Is there a complete gap above band 2 of a tetragonal lattice with space group P4̄2₁c?

An atom in the infinite continuum has H = −∇² + V with

V = −2 (cos x cos z + cos y cos z) + 1.5 (cos x sin 2z − cos y sin 2z) + 0.6 (sin 2x sin y − sin x sin 2y).

The coordinates are the phases bᵢ·r of the cell's reciprocal basis, so ∇² = ∂x² + ∂y² + 0.75∂z², with energies in units of ħ²b₁²/2m. Reciprocal vectors G = (h, j, l) have integer entries, and |G|² = h² + j² + 0.75l². Bound Δ = min E₃(k) − max E₂(k), over the whole Brillouin zone of the primitive cell.

Bounds are rounded outwards (lower ones down, upper ones up), and squared distances are rounded up. Percentages and bounds on Δ come from the printed numbers, unless marked “before rounding” or “by slope”.

Term by term V ≥ −(2×2 + 1.5×2 + 0.6×2) = −8.2, and subdividing the cell proves V ≥ v = −4.01. Treated as separate oscillators (uncertified), the wells give Δ ≈ 1.5.

well at (in units of π) | per primitive cell | V | curvatures κ | quanta √(2κ) | lowest level
(0, 0, 0) | 2 | −4.00 | 2.00, 2.00, 3.00 | 2.00, 2.00, 2.45 | −0.78
(0.67, 0.13, 0.23) | 8 | −3.32 | 0.918, 4.44, 7.12 | 1.35, 2.98, 3.77 | 0.73

Symmetry and time reversal leave 1/16 of the zone, a polyhedron with corners Γ = (0, 0, 0), Z = (0, 0, 1/2), X = (1/2, 0, 0), R = (1/2, 0, 1/2), M = (1/2, 1/2, 0) and A = (1/2, 1/2, 1/2), where |k|² ≤ 11/16. Plane waves up to a cutoff give upper bounds. On the rest H(k) ≥ d(G) = (|G| − |k|max)² − 4.01. If every d exceeds 0.1, subtracting Σ V|G⟩⟨G|V/(d − 0.1) over them (Schur) gives a lower matrix, whose levels below 0.1 are lower bounds at every k. Where a coarse search puts the edges, the two matrices give:

G² up to | waves | least d | E₂ at Γ | E₃ at M
3 | 29 | (√4 − 0.829)² − 4.01 ≈ −2.6 | ≤ −0.860, no lower bound | ≤ 0.126, no lower bound
5.75 | 81 | (√6.75 − 0.829)² − 4.01 ≈ −0.9 | ≤ −1.127, no lower bound | ≤ −0.241, no lower bound
9.75 | 147 | (√10 − 0.829)² − 4.01 ≈ 1.4 | [−1.218, −1.179] | [−0.448, −0.299]
14.75 | 277 | (√15.75 − 0.829)² − 4.01 ≈ 5.8 | [−1.1876, −1.1843] | [−0.3272, −0.3183]
20 | 455 | (√20.75 − 0.829)² − 4.01 ≈ 9.9 | [−1.18566, −1.18547] | [−0.32214, −0.32169]

With 455 waves, the symmetry points and corners show that Δ ≤ −0.321 + 1.186 = 0.865:

k | levels for V = 0 | lower bands, roughly | E₂ | E₃
Γ | 0, 3/4 (×2) | −1.28 | [−1.186, −1.185] | [−0.104, −0.102]
Z | 3/16 (×2), 19/16 (×8) | −1.24 | [−1.238, −1.236] | [−0.023, −0.021]
X | 1/4 (×2), 1 (×4) | −1.21 | [−1.215, −1.214] | [−0.229, −0.228]
R | 7/16 (×4) | −1.21 | [−1.213, −1.212] | [−0.254, −0.252]
M | 1/2 (×4) | −1.19 | [−1.189, −1.187] | [−0.323, −0.321]
A | 11/16 (×8) | −1.19 | [−1.188, −1.186] | [−0.231, −0.229]

In between, use that H(k) − |k|² is affine in k. Cut the domain into eight cells and freeze the two lowest states of each centre. Their top Ritz value is at least E₂ and convex in k, so the corners prove E₂ ≤ −1.045:

corners (worst 6 cells) | top Ritz value there
(1/4, 1/4, 1/4), X, R, A | −1.145, −1.098, −1.149, −1.045
Γ, X, R, (1/4, 1/4, 1/4) | −1.047, −1.130, −1.086, −1.151
(1/4, 1/4, 1/4), X, M, A | −1.144, −1.082, −1.113, −1.059
Γ, Z, R, (1/4, 1/4, 1/4) | −1.064, −1.166, −1.072, −1.152
(1/4, 1/4, 0), X, M, (1/4, 1/4, 1/4) | −1.164, −1.125, −1.088, −1.142
(1/4, 1/4, 1/4), (1/4, 1/4, 1/2), R, A | −1.155, −1.189, −1.134, −1.091

For E₃, cut the domain afresh, and in each cell add to the lower matrix a large multiple of the projector on the centre's two lowest states. That has rank two, so the least eigenvalue μ is still at most E₃. For any point c, μ − |k − c|² is concave in k, so its least value at the corners bounds the whole cell. With rounded entries this gives E₃ ≥ −0.400:

corners (worst 6 cells) | μ there | c | squared distance to c | least difference
(1/4, 1/4, 1/4), X, R, A | −0.233, −0.242, −0.269, −0.322 | (0.5, 0.3, 0.3) | 0.067, 0.158, 0.120, 0.070 | −0.400
(1/4, 1/4, 1/4), X, M, A | −0.215, −0.244, −0.361, −0.279 | (0.5, 0.37, 0.14) | 0.086, 0.152, 0.032, 0.115 | −0.396
Γ, Z, R, (1/4, 1/4, 1/4) | −0.160, −0.041, −0.357, −0.206 | (0.36, 0, 0.36) | 0.227, 0.145, 0.035, 0.084 | −0.392
(1/4, 1/4, 1/4), Z, R, A | −0.208, −0.037, −0.295, −0.344 | (0.5, 0.3, 0.5) | 0.112, 0.340, 0.090, 0.040 | −0.385
(1/4, 1/4, 0), (1/2, 1/4, 0), M, (1/4, 1/4, 1/4) | −0.224, −0.289, −0.380, −0.205 | M | 0.125, 0.063, 0, 0.172 | −0.380
Γ, X, R, (1/4, 1/4, 1/4) | −0.133, −0.273, −0.325, −0.225 | (0.39, 0, 0.32) | 0.229, 0.089, 0.037, 0.086 | −0.362

Conversely, E₂ ≥ −1.18566 at Γ and E₃ ≤ −0.32169 at M, so Δ ≤ 0.86397. The slack is the distance to that, as a share of its size. Now bisect the worst cell repeatedly, each half keeping its parent's bound if that is better. Here the corner values and distances aren't rounded. For comparison, the last column uses only that √(E + 4.01) has slope at most 1 in k, with at least as many cells.

cells | max E₂ ≤ | min E₃ ≥ | Δ ≥ | slack | time | Δ ≥, by slope
3 + 3 | −0.954 | −0.477 | 0.477 | 45% | 1.5 s | −2.419
8 + 8 | −1.045 | −0.395 | 0.650 | 25% | 5.3 s | −1.644
40 + 40 | −1.140 | −0.325 | 0.815 | 5.7% | 29 s | −0.655
200 + 200 | −1.175 | −0.323 | 0.852 | 1.4% | 150 s | 0.098
800 + 200 | −1.1838 | −0.3222 | 0.8616 | 0.27% | 220 s | 0.422

So 0.8616 ≤ Δ ≤ 0.86397, and the gap is complete. Before rounding, the cutoff's uncertainty in the two levels behind the upper bound makes up 28% of this interval. The cells that could still hold the edges are too spread out to locate them. The oscillator estimate is about 1.7 times the gap.

The same proof at other depths gives:

V scaled by | max E₂ | min E₃ | Δ
0.25 | [0.444, 0.447] | [0.442, 0.444] | [−0.005, 0.000]
0.5 | [−0.040, −0.038] | [0.278, 0.280] | [0.316, 0.320]
0.75 | [−0.589, −0.584] | [0.018, 0.019] | [0.602, 0.608]
1 | [−1.18566, −1.1838] | [−0.3222, −0.32169] | [0.8616, 0.86397]